Raising a lower bound one operator at a time: one C–C π bond and one C–H σ bond of propadienone

Propadienone (C₃H₂O, SMILES C=C=C=O, with its heavy atoms numbered from the left). Bond lengths in Å: C1–C2 1.31; C1–H6 1.08. We keep 4 electrons in 4 localized RHF/cc-pVDZ orbitals, and freeze the other 24. Filled in the mean field: 1 = σ(C1–H6), 2 = π(C1–C2). Empty: 3 = π*(C1–C2), 4 = σ*(C1–H6).

Let a_p and b_p remove an up and a down electron from orbital p, and E_pq = a_p†a_q + b_p†b_q. Then H = Σ h_pq E_pq + ½ Σ (pq|rs) (E_pq E_rs − δ_qr E_ps) is defined by these rounded integrals, with h_pq = h_qp and (pq|rs) = (qp|rs) = (rs|pq). Any others are set to zero. That can drop small repulsion integrals. With that and the rounding, this H is only a model of the active space. Energies are in millihartree.
h11 = −2103, h22 = −1553, h33 = −1349, h44 = −1194, h14 = −131, h23 = −167
(11|11) = 704, (11|22) = 344, (11|33) = 417, (11|44) = 642, (22|22) = 436, (22|33) = 451, (22|44) = 341, (33|33) = 508, (33|44) = 412, (44|44) = 639
(12|12) = 14, (13|13) = 28, (14|14) = 153, (23|23) = 127, (24|24) = 9, (34|34) = 20
(11|14) = 10, (11|23) = 105, (22|14) = 65, (22|23) = −25, (33|14) = 93, (33|23) = 16, (44|14) = −4, (44|23) = 100
(12|13) = 19, (12|24) = 9, (12|34) = 14, (13|24) = 13, (13|34) = 21, (14|23) = 34, (24|34) = 13

E₀ is the lowest energy of this finite-basis H for 4 electrons with total spin 0. ⟨H⟩ is linear in the moments γ_pq = ⟨E_pq⟩ and Γ(pq|rs) = ⟨E_pq E_rs⟩ − δ_qr γ_ps, the spin-free one- and two-electron reduced density matrices (RDMs). As H is real, we can take the state to be real, with γ_pq = γ_qp and Γ(pq|rs) = Γ(rs|pq) = Γ(qp|sr). Minimizing ⟨H⟩ over all values of the moments that meet a chosen set of necessary conditions is a semidefinite program, and gives a lower bound (the variational 2-RDM method, or bootstrap).

Our operators are the excitations E_pq, the triplet excitations M_pq = √6 b_p†a_q, the singlet pairs S_pq = b_q a_p + b_p a_q, the triplet pairs T_pq = √6 a_q a_p, the hole pairs S† and T†, and c_p = √2 a_p and c†. The square roots only clear fractions. Averaging a state over all directions of its spin leaves γ and Γ unchanged, so we always do so, for trial states too. Then γ and Γ determine the averages of our operators' products. Normal ordering gives
⟨E_pq†E_rs⟩ = δ_pr γ_qs + Γ(qp|rs)
⟨M_pq†M_rs⟩ = 3δ_pr γ_qs − Γ(qp|rs) − 2Γ(qs|rp)
⟨S_pq†S_rs⟩ = Γ(pr|qs) + Γ(ps|qr)
⟨T_pq†T_rs⟩ = Γ(pr|qs) − Γ(ps|qr)
For holes, add 2δ_pq w_rs + 2δ_rs w_pq − δ_ps w_rq − δ_rq w_ps to each Γ(pq|rs), where w = δ − γ.

The N-representability conditions that we impose are:
- Sum rules, two for the number of electrons and one for the total spin: R = Σ γ_pp − 4, R_pq = Σ_r Γ(pq|rr) − 3γ_pq and V_pq = Σ_r Γ(pr|rq) are zero.
- Box bounds: 0 ≤ γ_pp ≤ 2, 0 ≤ Γ(pp|qq) ≤ 4, and any other γ is within ±1 and Γ within ±2.
- ⟨A†A⟩ ≥ 0 for each single operator A above.
- The square O†O has ⟨O†O⟩ ≥ 0 for every real combination O of the operators in a chosen basis, so that their moment matrix ⟨A†B⟩ is positive semidefinite. It has a block for each type of operator, and the constant 1 counts as type E. Complete blocks give the P (S, T), Q (S†, T†) and G (E, M) conditions.

This H is small enough to diagonalize, so we do that first. To make a trial state, we take the main kets of the exact lowest state, and optimize and round their amplitudes. This trial state, which we don't normalize, gives an upper bound. In its kets, pq creates the singlet pair a_p†b_q† + a_q†b_p†, and pp creates a_p†b_p†.
ψ = 200|11 22⟩ − 33|11 33⟩ − 17|22 44⟩ + 3|11 23⟩ + 3|12 34⟩ − 3|22 33⟩ + 3|33 44⟩ − |14 23⟩
Its energy is U ≈ −4860.892, and its correlation energy, counted from its first ket, is 37. The orbitals hold 1.98, 1.95, 0.06 and 0.02 electrons, each rounded separately. By the gap we mean U minus the lower bound, and by a gain or loss a rise or fall of the lower bound. We also solve with complete blocks beforehand, and use that bound and E₀ to judge our progress and decide when to stop.

We start with the operators that come nearest to annihilating ψ, those whose ⟨A†A⟩ in ψ is under 0.5 times its average over all states with this number and spin:
Block E: all but the constant, E11, E22, E31, E32, E41 and E42
Block M: all but M31, M32, M41 and M42
Block S: all but S11, S12 and S22
Block S†: all but S33†, S34† and S44†
Block T: all but T12
Block T†: all but T34†
Block c: c3, c4
Block c†: c1†, c2†
The bound is then −5648.

At each step we look for single operators or small groups that would rule out the current minimizer, and shortlist them, mainly by cheap estimates that use ψ. We try each candidate by solving again, and keep the one that raises the bound most per operator. Those that we show or work through are picked afterwards: the winner, and a sample that favours large gains and violations. Choices are made before rounding, and ties or very near ties are broken arbitrarily. Gains, losses and computed bounds follow from the rounded gaps, so a very small gain or loss shows as zero. Moments, matrix entries, weights and other diagnostics are each rounded from unrounded values, so they can disagree in the last digits, or show as zero when small. Numbers are computed in floating point unless they are called proved. Proved bounds are rounded outwards, and the windows between them come from the printed numbers, as do percentages. By the minimizer we mean the optimal moments, taken near their analytic centre if they aren't unique.

The dual solution is a certificate: it writes ⟨H⟩ as the bound plus nonnegative terms, such as weighted squares. A term's slack is its value in ψ, so the slacks add up to the gap and show where the bound, or ψ, falls short. In a tight certificate, an operator's square can therefore have a large weight only if the operator nearly annihilates ψ. A certificate's split into squares isn't unique, so squares that we quote in different places can come from different splits. In tables, O combines the new operators, and perhaps some already in the basis, so that its square has a negative average at the minimizer.

Step 1. The gap is 787. We try 23 candidates, and show 7.
Slack in each block or other part of the certificate, leaving out any that rounds to zero: box bounds 756, single operators 12, E 3, M 5, S 3, S† 4, T 1, T† 1, c 1, c† 1.
Terms with most slack, taking at most one from each block: 153(2 + Γ(14|14)) has 280; 127(2 + Γ(23|23)) has 213; 68(2 + Γ(14|23)) has 133.
The off-diagonal moments that lower the minimizer's energy most, relative to ψ, are γ23 = 1 (0.02 in ψ; coefficient −334 in ⟨H⟩, counting every term with this moment), Γ(14|14) = −2 (−0.17 in ψ; coefficient 153 in ⟨H⟩) and Γ(23|23) = −2 (−0.32 in ψ; coefficient 127 in ⟨H⟩).
add | O | ⟨O†O⟩ | in ψ | gain
E32 | E14 + 0.6 E32 | −1.7 | 0.66 | 354
E41 | E14 + 0.6 E41 | −1.7 | 0.53 | 411
M32 | M14 + M23 − M32 | −18 | 4.0 | 311
M41 | M14 − 0.6 M41 | −5.0 | 1.6 | 364
M42 | M13 − 0.6 M42 | −5.0 | 1.9 | 185
S11 | S33 + 0.6 S11 | −3.4 | 1.5 | 345
S33† | S11† + 0.6 S33† | −3.4 | 1.4 | 290
We keep E41, which moves an electron from σ(C1–H6) to σ*(C1–H6). To see why E14 and E41 go together, note that E14|22 44⟩ = E41|11 22⟩. These kets have amplitudes −17 and 200 in ψ, so they cancel in E14 + 0.085 E41. Its square averages to 0.0012 in ψ, against 0.016 for E14 alone. The new certificate has E41 in the square of E14 + 0.44 E23 + 0.2 E41 + 0.05 E33, with weight 376, and its cross terms with E41 supply all of the coefficient 153 of Γ(14|14) in ⟨H⟩.

Step 2. The gap is 376. We try 21 candidates, and show 8.
Off the diagonal, the energy is lowered most by γ23 = 1 (0.02 in ψ; coefficient −334 in ⟨H⟩), Γ(23|23) = −2 (−0.32 in ψ; coefficient 127 in ⟨H⟩), Γ(13|13) = −2 (−0.03 in ψ; coefficient 28 in ⟨H⟩) and Γ(13|24) = −2 (−0.02 in ψ; coefficient 26 in ⟨H⟩).
The minimizer has Γ(24|24) = −2 (0.00 in ψ; coefficient 9 in ⟨H⟩), Γ(22|22) = 1.97 and Γ(44|44) = 0. For O = S44 + 0.6 S22,
⟨O†O⟩ = 2Γ(44|44) + 0.72Γ(22|22) + 2.4Γ(24|24) = 0.00 + 1.42 − 4.80 = −3.38, against 1.4 in ψ.
Adding S22 would constrain Γ(23|23) and Γ(24|24), whose box-bound terms have slack 213 + 18 = 231. It gains 233.
Other candidates:
add | O | ⟨O†O⟩ | in ψ | gain
E11 | E23 − 0.4 E11 | −0.94 | 0.65 | 2
E32 | E23 + 0.6 E32 | −1.7 | 0.37 | 224
M31 | M13 − 0.6 M31 | −5.1 | 2.0 | 107
M32 | M23 − 0.6 M32 | −5.1 | 1.1 | 265
M42 | M24 − 0.6 M42 | −5.1 | 2.1 | 70
S11 | S33 + 0.6 S11 | −3.4 | 1.5 | 61
S33† | S11† + 0.6 S33† | −3.4 | 1.4 | 270
We keep S33†, which puts a singlet pair into π*(C1–C2). Note that S22†|11 33⟩ = S33†|11 22⟩. These kets have amplitudes −33 and 200 in ψ, so they cancel in S22† + 0.17 S33†. Its square averages to 0.0001 in ψ, against 0.11 for S22† alone. The new certificate has S33† in the square of S22† + 0.26 S33† + 0.22 S11† + …, with weight 124, and its cross terms with S33† supply all of the coefficient 127 of Γ(23|23) in ⟨H⟩.

Step 3. The gap is 105.8. We try 17 candidates, and show 9.
Terms with most slack: 26(2 + Γ(13|24)) has 51; the square of E14 + 0.7 E23 + 0.32 E41 + 0.05 E33 + … with weight 173 has 24; 9.0(2 + Γ(24|24)) has 18.
Off the diagonal, the energy is lowered most by Γ(13|24) = −2 (−0.02 in ψ; coefficient 26 in ⟨H⟩), Γ(14|23) = −0.49 (−0.05 in ψ; coefficient 68 in ⟨H⟩), Γ(14|14) = −0.31 (−0.17 in ψ; coefficient 153 in ⟨H⟩) and Γ(23|23) = −0.46 (−0.32 in ψ; coefficient 127 in ⟨H⟩).
The minimizer has Γ(13|24) = −2 (−0.02 in ψ; coefficient 26 in ⟨H⟩). For A = S12† and B = S34†,
⟨A†A⟩ = 2 − γ11 − γ22 + Γ(11|22) + Γ(12|21) = 0.01
⟨A†B⟩ = Γ(13|24) + Γ(14|23) = −2.49, ⟨B†B⟩ = 2 − γ33 − γ44 + Γ(33|44) + Γ(34|43) = 1.87
So O = A + 0.7B has ⟨O†O⟩ = −2.6, against 0.85 in ψ.
Adding S34† would constrain Γ(13|24), whose box-bound term has slack 51. It gains 60.0.
Other candidates:
add | O | ⟨O†O⟩ | in ψ | gain
E32 | E14 + 0.2 E32 + 0.1 E41 | −0.11 | 0.060 | 20.4
E42 | E24 + 0.6 E42 | −1.7 | 0.70 | 66.5
M31 | M24 − 0.4 M31 | −1.5 | 0.84 | 57.2
M32 | M14 − 0.6 M32 | −3.3 | 2.0 | 56.6
M41 | M23 − 0.6 M41 | −2.9 | 2.2 | 51.2
M42 | M24 − 0.6 M42 | −5.2 | 2.1 | 75.0
S12 | S34 + 0.7 S12 | −2.6 | 0.85 | 58.9
S22 | S44 + 0.6 S22 | −3.4 | 1.4 | 19.7
We keep M42, which moves an electron from π(C1–C2) to σ*(C1–H6) and flips its spin.

Step 4. The gap is 30.8. We try 15 candidates.
Slack by part: single operators 0.1, E 12.8, M 13.6, S 3.1, S† 1.0, T 0.1, T† 0.1.
As a check, we then solve for each operator not yet in block E, with these gains: the constant → 0.3; E11 → 0.3; E22 → 0.3; E31 → 2.1; E32 → 1.2; E42 → 1.4.
And for each not yet in block M: M31 → 2.6; M32 → 3.9; M41 → 12.4.
And for each not yet in block S: S11 → 12.0; S12 → 3.8; S22 → 2.2.
And for each not yet in block S†: S34† → 3.5; S44† → 12.4.
The best of these is also the best of our candidates. We keep M41, which moves an electron from σ(C1–H6) to σ*(C1–H6) and flips its spin. Note that M14|22 44⟩ = −M41|11 22⟩. These kets have amplitudes −17 and 200 in ψ, so they cancel in M14 − 0.085 M41. Its square averages to 0.0013 in ψ, against 0.044 for M14 alone. The new certificate has M41 in the square of M14 − 0.41 M33 − 0.23 M22 − 0.13 M41 + …, with weight 119, and its cross terms with M41 supply 93 of the coefficient 153 of Γ(14|14) in ⟨H⟩.

If a square averages to −v at the minimizer, forcing it up to zero should raise the bound by about kv²/2, where k is its stiffness. A new operator often gains more than that, since it allows other squares too. One extra solve gives the stiffness of every square: 1/k = gᵀ(∇²Φ)⁻¹g, where g is the gradient of that average with respect to the independent moments, and Φ = −μ Σ log det is the interior-point solver's barrier, summed over the blocks and scalar inequalities, at the central path's point with μ = gap/200. These estimates can be a poor guide, so we leave them out at steps where box bounds account for much of the gap, and out of a step's table, or its set of worked examples, if that has an estimate far above the gap.

Step 5. The gap is 18.39. We try 14 candidates, and show 7.
Terms with most slack: the square of E14 + 0.41 E23 + 0.18 E41 + 0.05 E33 + … with weight 163 has 5.2; the square of M13 − 0.31 M12 − 0.27 M34 + 0.21 M24 + … with weight 96 has 4.7; the square of S22† + 0.43 S14† + 0.3 S23† + 0.25 S11† + … with weight 132 has 1.1.
Off the diagonal, the energy is lowered most by Γ(14|23) = −0.30 (−0.05 in ψ; coefficient 68 in ⟨H⟩), Γ(14|14) = −0.24 (−0.17 in ψ; coefficient 153 in ⟨H⟩) and γ23 = 0.051 (0.024 in ψ; coefficient −334 in ⟨H⟩).
The minimizer has Γ(14|23) = −0.30 (−0.05 in ψ; coefficient 68 in ⟨H⟩) and Γ(11|22) = 3.829 (3.861 in ψ). For A = S12† and B = S34†,
⟨A†A⟩ = 2 − γ11 − γ22 + Γ(11|22) + Γ(12|21) = 0.022
⟨A†B⟩ = Γ(13|24) + Γ(14|23) = −0.299, ⟨B†B⟩ = 2 − γ33 − γ44 + Γ(33|44) + Γ(34|43) = 1.93
So O = A + 0.2B has ⟨O†O⟩ = −0.020, against 0.053 in ψ.
Adding S34† would give the enlarged matrix the lowest eigenvalue −0.026, whose eigenvector's square has stiffness 1700, which suggests a gain of 0.57. It gains 0.91.
Other candidates:
add | lowest eigenvector of the enlarged matrix | eigenvalue −v | eigenvector's square in ψ | k | kv²/2 | gain
E32 | 0.7 E14 + 0.7 E23 + 0.2 E32 + 0.2 E41 + … | −0.10 | 0.038 | 1300 | 6.5 | 5.60
M31 | 0.7 M13 + 0.7 M24 − 0.3 M34 − 0.1 M31 + … | −0.065 | 0.077 | 1100 | 2.3 | 3.37
M32 | 0.7 M23 + 0.6 M14 + 0.3 M33 − 0.2 M32 + … | −0.10 | 0.023 | 220 | 1.1 | 1.66
S12 | 0.8 S34 + 0.5 S24 + 0.1 S12 − 0.03 S13 | −0.028 | 0.027 | 1600 | 0.63 | 0.77
S22 | 0.8 S33 − 0.6 S23 + 0.2 S44 + 0.2 S22 + … | −0.041 | 0.0067 | 1500 | 1.3 | 2.03
S44† | 0.8 S11† + 0.6 S22† + 0.2 S33† + 0.1 S44† + … | −0.024 | 0.017 | 2200 | 0.63 | 0.78
We keep E32, which moves an electron from π(C1–C2) to π*(C1–C2). Note that E23|11 33⟩ = E32|11 22⟩. These kets have amplitudes −33 and 200 in ψ, so they cancel in E23 + 0.17 E32. Its square averages to 0.0022 in ψ, against 0.055 for E23 alone. The new certificate has E32 in the square of E14 + 0.44 E23 + 0.13 E41 + 0.1 E32 + …, with weight 111, and its cross terms with E32 supply 23 of the coefficient 68 of Γ(14|23) in ⟨H⟩.

Step 6. The gap is 12.79. We try 13 candidates, and show 8.
Slack by part: single operators 0.1, E 2.2, M 9.0, S 0.6, S† 0.9.
Terms with most slack: the square of M14 − 0.29 M33 + 0.17 M23 − 0.17 M22 + … with weight 138 has 3.8; the square of E12 − 0.6 E21 − 0.51 E34 − 0.41 E24 + … with weight 82 has 1.7; the square of S22† + 0.44 S14† + 0.25 S11† + 0.22 S23† + … with weight 133 has 0.8.
(a) The minimizer has Γ(13|24) = −0.31 (−0.02 in ψ; coefficient 26 in ⟨H⟩). For A = M14, B = M23, C = M32 and D = M41,
⟨A†A⟩ = 3γ44 − 2Γ(11|44) − Γ(14|41) = 0.10
⟨A†B⟩ = −2Γ(12|34) − Γ(14|32) = 0.06, ⟨B†B⟩ = 3γ33 − 2Γ(22|33) − Γ(23|32) = 0.20
⟨A†C⟩ = −2Γ(13|24) − Γ(14|23) = 0.66, ⟨B†C⟩ = −3Γ(23|23) = 1.05, ⟨C†C⟩ = 3γ22 − 2Γ(22|33) − Γ(23|32) = 5.79
⟨A†D⟩ = −3Γ(14|14) = 0.73, ⟨B†D⟩ = −2Γ(13|24) − Γ(14|23) = 0.66, ⟨C†D⟩ = −2Γ(12|34) − Γ(14|32) = 0.06, ⟨D†D⟩ = 3γ11 − 2Γ(11|44) − Γ(14|41) = 5.90
So O = A + B − 0.3C − 0.2D has ⟨O†O⟩ = −0.40, against 0.15 in ψ.
Adding M32 would give eigenvalue −0.20 and stiffness 190, so we expect 3.8. It gains 3.94.
(b) The minimizer has Γ(13|24) = −0.31 (−0.02 in ψ; coefficient 26 in ⟨H⟩) and Γ(11|22) = 3.82 (3.86 in ψ). For A = S12† and B = S34†,
⟨A†A⟩ = 2 − γ11 − γ22 + Γ(11|22) + Γ(12|21) = 0.015
⟨A†B⟩ = Γ(13|24) + Γ(14|23) = −0.36, ⟨B†B⟩ = 2 − γ33 − γ44 + Γ(33|44) + Γ(34|43) = 1.94
So O = A + 0.2B has ⟨O†O⟩ = −0.051, against 0.053 in ψ.
Adding S34† would give eigenvalue −0.054 and stiffness 1100, so we expect 1.6. It gains 1.72.
Gains from other candidates: E31 → 2.76; E42 → 1.32; S11 → 2.67; S11 and S22 → 4.07; S12 → 0.35; S22 → 1.75.
We keep M32, which moves an electron from π(C1–C2) to π*(C1–C2) and flips its spin. Note that M23|11 33⟩ = −M32|11 22⟩. These kets have amplitudes −33 and 200 in ψ, so they cancel in M23 − 0.17 M32. Its square averages to 0.0015 in ψ, against 0.16 for M23 alone. The new certificate has M32 in the square of M14 − 0.5 M22 + 0.41 M23 − 0.11 M32 + …, with weight 37, and its cross terms with M32 supply 16 of the coefficient 26 of Γ(13|24) in ⟨H⟩.

Step 7. The gap is 8.85. We try 11 candidates, and show 7.
(a) The minimizer has Γ(33|44) = 0.033 (0.002 in ψ) and Γ(22|44) = 0.050 (0.029 in ψ). For A = E33, B = E44, C = E11 and D = E22,
⟨A†A⟩ = γ33 + Γ(33|33) = 0.088
⟨A†B⟩ = Γ(33|44) = 0.033, ⟨B†B⟩ = γ44 + Γ(44|44) = 0.043
⟨A†C⟩ = Γ(11|33) = 0.107, ⟨B†C⟩ = Γ(11|44) = 0.001, ⟨C†C⟩ = γ11 + Γ(11|11) = 3.93
⟨A†D⟩ = Γ(22|33) = 0.002, ⟨B†D⟩ = Γ(22|44) = 0.050, ⟨C†D⟩ = Γ(11|22) = 3.837, ⟨D†D⟩ = γ22 + Γ(22|22) = 3.88
So O = A − B − 0.8C + 0.8D has ⟨O†O⟩ = −0.094, against 0.0081 in ψ.
Adding E11 and E22 would give eigenvalue −0.031 and stiffness 6600, so we expect 3.2. They gain 3.56, and separately they gain 0.04 and 0.03.
(b) The minimizer has Γ(33|33) = 0.030 (0.053 in ψ), Γ(22|22) = 1.94 and Γ(23|23) = −0.319. For O = S33 + 0.2 S22,
⟨O†O⟩ = 2Γ(33|33) + 0.08Γ(22|22) + 0.8Γ(23|23) = 0.060 + 0.155 − 0.255 = −0.040, against 0.0056 in ψ.
Adding S22 would give eigenvalue −0.060 and stiffness 1400, so we expect 2.5. It gains 3.43.
(c) The minimizer has Γ(14|14) = −0.24 (−0.17 in ψ; coefficient 153 in ⟨H⟩), Γ(11|11) = 1.96 and Γ(44|44) = 0.011. For O = S44 + 0.1 S11,
⟨O†O⟩ = 2Γ(44|44) + 0.02Γ(11|11) + 0.4Γ(14|14) = 0.022 + 0.039 − 0.096 = −0.035, against 0.0009 in ψ.
Adding S11 would give eigenvalue −0.073 and stiffness 600, so we expect 1.6. It gains 3.16.
Gains from other candidates: E31 → 0.26; M31 → 2.37; S11 and S22 → 5.88; S44† → 2.63.
We keep S22, which takes a singlet pair from π(C1–C2).

Step 8. The gap is 5.42. We try 8 candidates, and show 5.
Slack by part: single operators 0.2, E 1.7, M 1.4, S 0.5, S† 1.4, T 0.1, T† 0.1.
Terms with most slack: the square of S11† + 0.95 S22† + 0.63 S23† + 0.25 S33† + … with weight 27 has 1.3; the square of E12 − 0.71 E21 − 0.68 E34 + 0.47 E13 + … with weight 42 has 1.1.
Off the diagonal, the energy is lowered most by Γ(14|14) = −0.20 (−0.17 in ψ; coefficient 153 in ⟨H⟩), Γ(13|13) = −0.17 (−0.03 in ψ; coefficient 28 in ⟨H⟩), Γ(14|23) = −0.075 (−0.049 in ψ; coefficient 68 in ⟨H⟩) and Γ(11|23) = 0.043 (0.048 in ψ; coefficient 210 in ⟨H⟩).
The minimizer has Γ(13|31) = −0.062 (−0.054 in ψ; coefficient 28 in ⟨H⟩). For A = E13 and B = E42,
⟨A†A⟩ = γ33 + Γ(13|31) = 0.0003
⟨A†B⟩ = Γ(13|24) = −0.053, ⟨B†B⟩ = γ22 + Γ(24|42) = 1.92
So O = A + 0.03B has ⟨O†O⟩ = −0.0012, against 0.0016 in ψ.
Adding E42 would give eigenvalue −0.0017 and stiffness 25000, so we expect 0.04. It gains 0.11.
Other candidates:
add | eigenvector | −v | in ψ | k | kv²/2 | gain
E31 | 0.9 E13 + 0.3 E24 + 0.09 E31 + 0.07 E34 + … | −0.016 | 0.011 | 7400 | 0.95 | 0.95
M31 | 0.9 M13 + 0.4 M24 − 0.09 M31 − 0.06 M43 + … | −0.050 | 0.033 | 1400 | 1.8 | 1.49
S11 | 0.7 S33 + 0.7 S44 + 0.1 S11 + 0.1 S22 + … | −0.060 | 0.014 | 1400 | 2.5 | 2.45
S44† | S11† + 0.1 S22† + 0.1 S33† + 0.1 S44† + … | −0.040 | 0.020 | 4600 | 3.7 | 2.39
We keep S11, which takes a singlet pair from σ(C1–H6). The new certificate has S11 in the square of S44 + 0.83 S33 − 0.24 S23 + 0.13 S11 + …, with weight 38, and its cross terms with S11 supply 17 of the coefficient 28 of Γ(13|13) in ⟨H⟩.

Step 9. The gap is 2.972. We try 7 candidates, and show 4.
Slack by part: single operators 0.24, E 1.20, M 0.30, S 0.52, S† 0.49, T 0.11, T† 0.11.
Terms with most slack: the square of E34 − 0.82 E12 + 0.57 E21 − 0.48 E43 + … with weight 41 has 0.9; the square of S23† + 0.73 S11† + 0.58 S22† − 0.24 S14† + … with weight 21 has 0.42.
(a) The minimizer has Γ(11|11) = 1.969 (1.983 in ψ). For A = S11† and B = S44†,
⟨A†A⟩ = 4 − 4γ11 + 2Γ(11|11) = 0.015
⟨A†B⟩ = 2Γ(14|14) = −0.36, ⟨B†B⟩ = 4 − 4γ44 + 2Γ(44|44) = 3.96
So O = A + 0.1B has ⟨O†O⟩ = −0.017, against 0.0018 in ψ.
Adding S44† would give eigenvalue −0.029 and stiffness 3200, so we expect 1.3. It gains 0.727.
(b) The minimizer has Γ(11|33) = 0.122 (0.107 in ψ) and Γ(13|13) = −0.10 (−0.03 in ψ; coefficient 28 in ⟨H⟩). For A = M13, B = M31 and C = M42,
⟨A†A⟩ = 3γ33 − 2Γ(11|33) − Γ(13|31) = 0.007
⟨A†B⟩ = −3Γ(13|13) = 0.29, ⟨B†B⟩ = 3γ11 − 2Γ(11|33) − Γ(13|31) = 5.76
⟨A†C⟩ = −Γ(13|24) − 2Γ(14|23) = 0.19, ⟨B†C⟩ = −2Γ(12|43) − Γ(13|42) = 0.00, ⟨C†C⟩ = 3γ22 − 2Γ(22|44) − Γ(24|42) = 5.76
So O = A − 0.05B − 0.03C has ⟨O†O⟩ = −0.014, against 0.0089 in ψ.
Adding M31 would give eigenvalue −0.018 and stiffness 2100, so we expect 0.34. It gains 0.346.
Gains from other candidates: E11 and E22 → 0.788; E31 → 0.034.
We keep S44†, which puts a singlet pair into σ*(C1–H6). The new certificate has S44† in the square of S11† + 0.29 S23† + 0.14 S22† + 0.09 S44† + …, with weight 53, and its cross terms with S44† supply 2.8 of the coefficient 9 of Γ(24|24) in ⟨H⟩.

Step 10. The gap is 2.245. We try 9 candidates, and show 8.
(a) The minimizer has Γ(13|24) = −0.045 (−0.020 in ψ; coefficient 26 in ⟨H⟩) and Γ(14|23) = −0.069 (−0.049 in ψ; coefficient 68 in ⟨H⟩). For A = S34 and B = S12,
⟨A†A⟩ = Γ(33|44) + Γ(34|43) = 0.0039
⟨A†B⟩ = Γ(13|24) + Γ(14|23) = −0.114, ⟨B†B⟩ = Γ(11|22) + Γ(12|21) = 1.93
So O = A + 0.06B has ⟨O†O⟩ = −0.0028, against 0.0015 in ψ.
Adding S12 would give eigenvalue −0.0030 and stiffness 47000, so we expect 0.21. It gains 0.213.
(b) The minimizer has Γ(11|33) = 0.113 (0.107 in ψ) and Γ(22|44) = 0.034 (0.029 in ψ). For A = E11, B = E22, C = E33 and D = E44,
⟨A†A⟩ = γ11 + Γ(11|11) = 3.9614
⟨A†B⟩ = Γ(11|22) = 3.8503, ⟨B†B⟩ = γ22 + Γ(22|22) = 3.8809
⟨A†C⟩ = Γ(11|33) = 0.1130, ⟨B†C⟩ = Γ(22|33) = 0.0007, ⟨C†C⟩ = γ33 + Γ(33|33) = 0.1159
⟨A†D⟩ = Γ(11|44) = 0.0005, ⟨B†D⟩ = Γ(22|44) = 0.0337, ⟨C†D⟩ = Γ(33|44) = 0.0048, ⟨D†D⟩ = γ44 + Γ(44|44) = 0.0358
So O = A − B − C + D has ⟨O†O⟩ = −0.0072, against 0.0035 in ψ.
Adding E11 and E22 would give eigenvalue −0.0019 and stiffness 72000, so we expect 0.13. They gain 0.277, and separately they gain 0.007 and 0.009.
(c) The minimizer has Γ(22|44) = 0.034 (0.029 in ψ). For A = M24 and B = M31,
⟨A†A⟩ = 3γ44 − 2Γ(22|44) − Γ(24|42) = 0.00543
⟨A†B⟩ = −Γ(13|24) − 2Γ(14|23) = 0.1834, ⟨B†B⟩ = 3γ11 − 2Γ(11|33) − Γ(13|31) = 5.78
So O = A − 0.03B has ⟨O†O⟩ = −0.00037, against 0.0018 in ψ.
Adding M31 would give eigenvalue −0.0028 and stiffness 6700, so we expect 0.026. It gains 0.038.
Gains from other candidates: the constant → 0.008; E22 → 0.009; E31 → 0.038; E42 → 0.007; S34† → 0.206.
We keep S12, which takes a singlet pair from σ(C1–H6) and π(C1–C2). The new certificate has S12 in the square of S34 + 0.06 S12 + 0.06 S13 + …, with weight 85, and its cross terms with S12 supply 10 of the coefficient 26 of Γ(13|24) in ⟨H⟩.

With 10 operators added, the bound is −4862.924 and the gap is 2.032. We stop here, because little is left to gain in this way.

To judge what completing one block would gain, we can add up kv²/2 over the negative eigenvectors that it would have at the last minimizer:
block | lowest eigenvalue | Σ kv²/2 | gain
E | −0.0022 | 0.18 | 0.320
M | 0 | 0 | 0.000
S† | −0.00072 | 0.009 | 0.012
T | 0 | 0 | 0.000
T† | 0 | 0 | 0.000
Completing every block, which gives all of P, Q and G, would leave a gap of 1.711. Adding the T1 and T2 conditions as well, ⟨O†O + OO†⟩ ≥ 0 for every cubic O, would leave 0.132.

Call an orbital full if it holds over 1.5 electrons in ψ, empty if under 0.5, and otherwise half-full. This is what the bound loses when a whole class of operators is taken out of the basis, leaving aside the constant and any linear operators:
block | takes electrons from | puts them into | operators | loss
E | full | full | 2 | 1.51
E | empty | full | 4 | 21.73
E | full | empty | 2 | 21.72
E | empty | empty | 4 | 1.86
M | full | full | 4 | 0.067
M | empty | full | 4 | 1.79
M | full | empty | 3 | 1.80
M | empty | empty | 4 | 0.073
S | full, full | – | 3 | 4.19
S | empty, full | – | 4 | 0.739
S | empty, empty | – | 3 | 4.55
S† | – | full, full | 3 | 5.91
S† | – | empty, full | 4 | 1.02
S† | – | empty, empty | 2 | 4.82
T | empty, full | – | 4 | 0.000
T | empty, empty | – | 1 | 0.000
T† | – | full, full | 1 | 0.000
T† | – | empty, full | 4 | 0.000

Every eigenstate is also stationary, with ⟨[H, E_pq]⟩ = 0, which is linear in the same moments.
This is what the most violated of these conditions would have gained at step 5, where the gap was 18.39 and our choice gained 5.60:
condition | value at the minimizer | gain
⟨[H, E14]⟩ = 0 | 31 | 0.24
⟨[H, E23]⟩ = 0 | −2.0 | 0.01
Imposing them for all p and q gains 0.33 at that step, 0.002 with the final basis, and 0.000 with complete blocks.

A cheaper search takes the candidate with the highest score per operator at each step, without trying the others. Let −v be the lowest eigenvalue that the candidate's block would have at the minimizer, and s the average in ψ of that eigenvector's square. To offset the factors √6, we divide the violations in blocks M, T and T† by 3 before comparing them. From the same start, each score picks up to 10 operators, and stops sooner if it finds no candidate that fits. These are its picks, and the gap after each:
By the violation v: S22 → 535; S11 → 192.8; S12 → 90.6; E32 → 13.46; E41 → 7.53; S33† → 5.08; S44† → 3.83; M32 and M41 → 2.032; S34† → 2.020.
By the relative violation v/(v + s): M32 → 476; E41 → 111.3; S33† → 49.2; S11 → 42.1; S22 → 23.57; S44† → 21.15; E32 → 5.14; M41 → 2.403; S12 → 2.032; S34† → 2.020.
By their product v²/(v + s): S33† → 497; S44† → 191.8; S34† → 90.0; E32 → 12.44; E41 → 6.54; S22 → 4.38; S11 → 3.82; M32 and M41 → 2.039; S12 → 2.020.
The search above left 2.032 after 10 operators.

For a proof in whole numbers, we take the conditions that we chose, and leave out operators or split blocks wherever that loses little. We then search for whole numbers near their sum-of-squares certificate for 20⟨H⟩, by lattice reduction and simulated annealing, having found nothing good enough for 10⟨H⟩. Each Gram matrix Z below is given by its lower triangle. It is positive semidefinite, since in Gaussian elimination every pivot is positive, and so Σ Z_AB ⟨A†B⟩ ≥ 0.

E12: 815
E34: −622 505
E43: 384 −294 182
E21: −362 294 −172 172
Pivots: 815, 30, 1.0, 0.08

E14: 6992
E23: 839 275
E41: 657 85 62
E32: 415 80 40 30
E33: 402 54 38 25 24
E44: −179 −28 −17 −12 −11 12
Pivots: 6992, 174, 0.05, 0.05, 0.11, 6.4

M33: 1358
M14: −428 1072
M44: 1068 −189 879
M22: 327 −292 210 179
M23: 76 193 86 34 146
M41: 42 −103 19 26 −21 10
M32: −21 −59 −26 0 −30 6 7
Pivots: 1358, 937, 16, 43, 28, 0.0002, 0.01

S33: 2032
S44: 241 1497
S23: −864 107 1145
S14: 198 −518 408 696
S22: 357 29 −164 32 63
S11: 64 140 −6 −40 10 14
Pivots: 2032, 1468, 748, 43, 0.02, 0.01

S34: 1692
S12: 100 6
Pivots: 1692, 0.09

S23†: 2016
S11†: 196 1558
S22†: −1275 241 1253
S14†: 259 −201 58 364
S33†: −173 76 193 12 31
S44†: 23 142 16 −20 6 13
Pivots: 2016, 1539, 360, 87, 0.02, 0.02

T23†: 3192
T14†: 407 1825
Pivots: 3192, 1773

Sum rules: −12745 R + 5836 R11 + 2068 R14 + 1038 R22 + 4200 R23 + 2504 R33 + 6202 R44 − 1940 V11 − 704 V14 + 1227 V22 + 760 V23 + 2500 V33 − 207 V44
Subtract the averages of all these from 20⟨H⟩. For example, these coefficients of 20⟨H⟩ split as follows:
γ23: −6680 = 50 (E) + 78 (M) + 5792 (S†) − 12600 (sum rules)
Γ(11|23): 4200 = 4200 (sum rules)
Γ(12|21): 280 = 987 (E) + 6 (S) − 713 (sum rules)
Γ(13|31): 560 = 560 (sum rules)
Γ(14|14): 3060 = 1314 (E) + 618 (M) + 560 (S) + 568 (S†)
Γ(14|23): 1360 = 1000 (E) + 160 (M) + 200 (S)
Γ(22|23): −1000 = −204 (M) − 656 (S) − 5100 (S†) + 4960 (sum rules)
Γ(23|23): 2540 = 160 (E) + 180 (M) + 1428 (S) + 772 (S†)
The remainder is −97262 + 81Γ(11|44) + 85Γ(22|33), which by the box bounds is at least −97262.
So E₀ ≥ −97262/20. The computed bound was −4862.924, so this shorter proof gives up 0.176.

With the trial state, we have proved −4863.100 ≤ E₀ ≤ −4860.892, a window of 2.208, or 6.0% of ψ's correlation energy. Our earlier diagonalization gave E₀ ≈ −4861.025, so the lower bound is off by 2.075 and the upper by 0.133.